An organic radical with 19 nuclei, in a field

An electron spin 1/2 has H = 500 Sᶻ + Σ A S·I (model values, MHz) with 1 × ¹⁴N (I = 1, A = 30), 4 × ¹H (I = 1/2, A = 24), 6 × ¹⁹F (I = 1/2, A = 10), 2 × ¹⁹F (I = 1/2, A = 6) and 6 × ¹⁹F (I = 1/2, A = 4). Bound the lowest energy E at M = Sᶻ + Σ Iᶻ = −9/2, −1/2 and 15/2.

Bounds are rounded outwards (lower ones down, upper ones up), and the pieces' minima and the coefficients in Hψ/ψ are rounded down. Gains and percentages come from the printed bounds.

A star of bonds has no sign problem, so by Perron–Frobenius each group's total spin K is maximal in the lowest state, K = (1, 2, 3, 1, 3). Give each a piece A S·K + βSᶻ − μm, with m = Sᶻ + Kᶻ. These sum to H − μM if Σβ = 500 + 4μ, and then E ≥ μM + the sum of their minima. Their lower Breit–Rabi levels are −A/4 − μm − ½√(A²(K+½)² + 2Aβm + β²), or AK/2 ± β/2 − μm in the stretched states m = ±(K+½). With μ = 0, β = (173, 177, 83, 34, 33) gives E ≥ −103.864 − 115.171 − 57.872 − 20.481 − 23.052 = −320.44 at every M.

Barta's bound is E ≥ min Hψ/ψ for any ψ > 0, with the off-diagonal elements made negative. View a group as 2K qubits with n up, and take ψ = Π zⁿ. To the diagonal energy, flip-flops add −Σ|A|z(2K − n)/2 with the electron up, and −Σ|A|n/(2z) with it down.

M = −9/2. The basis state Sᶻ = −1/2, Kᶻ = (1, 2, −3, −1, −3) gives E ≤ −(500 + 30×1 + 24×2 − 10×3 − 6×1 − 4×3)/2 = −265. With μ = −10 the minima are:
  A = 30, β = 200, at m = 1/2: −7.5 + 5 − ½√(45² + 6000 + 200²) ≥ −112.074
  A = 24, β = 206, at m = 3/2: −6 + 15 − ½√(60² + 14832 + 206²) ≥ −114.358
  A = 10, β = 50, at m = −7/2 (stretched): 15 − 25 − 35 ≥ −45.000
  A = 6, β = −1, at m = −3/2 (stretched): 3 + 0.5 − 15 ≥ −11.500
  A = 4, β = 5, at m = −7/2 (stretched): 6 − 2.5 − 35 ≥ −31.500
So E ≥ −112.074 − 114.358 − 45.000 − 11.500 − 31.500 + 45 = −269.432. With z = (5.9, 5.8, 0.55, 0.27, 0.17), Hψ/ψ is at least:
  electron up, Σn = 5: −288.56 + 103.5n₁ + 81.6n₂ + 7.75n₃ + 3.81n₄ + 2.34n₅, least at (0, 0, 0, 0, 5): −276.86
  electron down, Σn = 6: −187 − 17.543n₁ − 14.069n₂ − 14.091n₃ − 14.112n₄ − 13.765n₅, least at (2, 0, 2, 2, 0): −278.492
So E ≥ −278.492 by Barta. Diagonalizing 231 states certifies [−267.08696, −267.08695], with ⟨Kᶻ⟩ ≈ (0.99, 1.99, −2.98, −1.00, −3.00).

M = −1/2. The basis state Sᶻ = −1/2, Kᶻ = (1, 2, 1, −1, −3) gives E ≤ −(500 + 30×1 + 24×2 + 10×1 − 6×1 − 4×3)/2 = −285. With μ = −4.85 the minima are:
  A = 30, β = 157, at m = 1/2: −7.5 + 2.425 − ½√(45² + 4710 + 157²) ≥ −93.653
  A = 24, β = 159, at m = 3/2: −6 + 7.275 − ½√(60² + 11448 + 159²) ≥ −99.136
  A = 10, β = 138, at m = −1/2: −2.5 − 2.425 − ½√(35² − 1380 + 138²) ≥ −73.644
  A = 6, β = 11, at m = −3/2 (stretched): 3 − 5.5 − 7.275 ≥ −9.775
  A = 4, β = 15.6, at m = −7/2 (stretched): 6 − 7.8 − 16.975 ≥ −18.775
So E ≥ −93.653 − 99.136 − 73.644 − 9.775 − 18.775 + 2.425 = −292.558. With z = (5.1, 5.1, 4.6, 1, 1), Hψ/ψ is at least:
  electron up, Σn = 9: −366.8 + 91.5n₁ + 73.2n₂ + 28n₃ + 6n₄ + 4n₅, least at (0, 0, 1, 2, 6): −302.8
  electron down, Σn = 10: −187 − 17.942n₁ − 14.353n₂ − 6.087n₃ − 6n₄ − 4n₅, least at (2, 4, 4, 0, 0): −304.644
So E ≥ −304.644 by Barta. Diagonalizing 489 states certifies [−287.5225, −287.5224], with ⟨Kᶻ⟩ ≈ (0.99, 1.98, 1.01, −0.99, −2.99).

M = 15/2. The basis state Sᶻ = −1/2, Kᶻ = (1, 2, 3, 1, 1) gives E ≤ −(500 + 30×1 + 24×2 + 10×3 + 6×1 + 4×1)/2 = −309. With μ = −1.8 the minima are:
  A = 30, β = 164, at m = 1/2: −7.5 + 0.9 − ½√(45² + 4920 + 164²) ≥ −98.580
  A = 24, β = 166, at m = 3/2: −6 + 2.7 − ½√(60² + 11952 + 166²) ≥ −107.113
  A = 10, β = 79, at m = 5/2: −2.5 + 4.5 − ½√(35² + 3950 + 79²) ≥ −51.423
  A = 6, β = 33, at m = 1/2: −1.5 + 0.9 − ½√(9² + 198 + 33²) ≥ −19.094
  A = 4, β = 50.8, at m = 3/2: −1 + 2.7 − ½√(14² + 609.6 + 50.8²) ≥ −27.396
So E ≥ −98.580 − 107.113 − 51.423 − 19.094 − 27.396 − 13.5 = −317.106. With z = (12.96, 16.45, 40.87, 68.79, 103.7), Hψ/ψ is at least:
  electron up, Σn = 17: −3874.64 + 209.4n₁ + 209.4n₂ + 209.35n₃ + 209.37n₄ + 209.4n₅, least at (2, 4, 6, 2, 3): −315.2
  electron down, Σn = 18: −187 − 16.158n₁ − 12.73n₂ − 5.123n₃ − 3.044n₄ − 2.02n₅, least at (2, 4, 6, 2, 4): −315.142
So E ≥ −315.2 by Barta. Diagonalizing 48 states certifies [−311.06378, −311.06377], with ⟨Kᶻ⟩ ≈ (1.00, 2.00, 3.00, 1.00, 1.01).

Each bound's distance from the upper end of E's enclosure, relative to that end's gain below the basis state. The last two bounds optimize a log ψ that is quadratic in the n's:
M | gain | pieces | Barta | quadratic, lower | quadratic, upper
−9/2 | 2.08695 | 112% | 546% | −267.0888 (0.089%) | −267.08683 (<0.01%)
−1/2 | 2.5224 | 200% | 679% | −288.37 (34%) | −287.5185 (0.15%)
15/2 | 2.06377 | 293% | 200% | −311.19 (6.1%) | −311.06369 (<0.01%)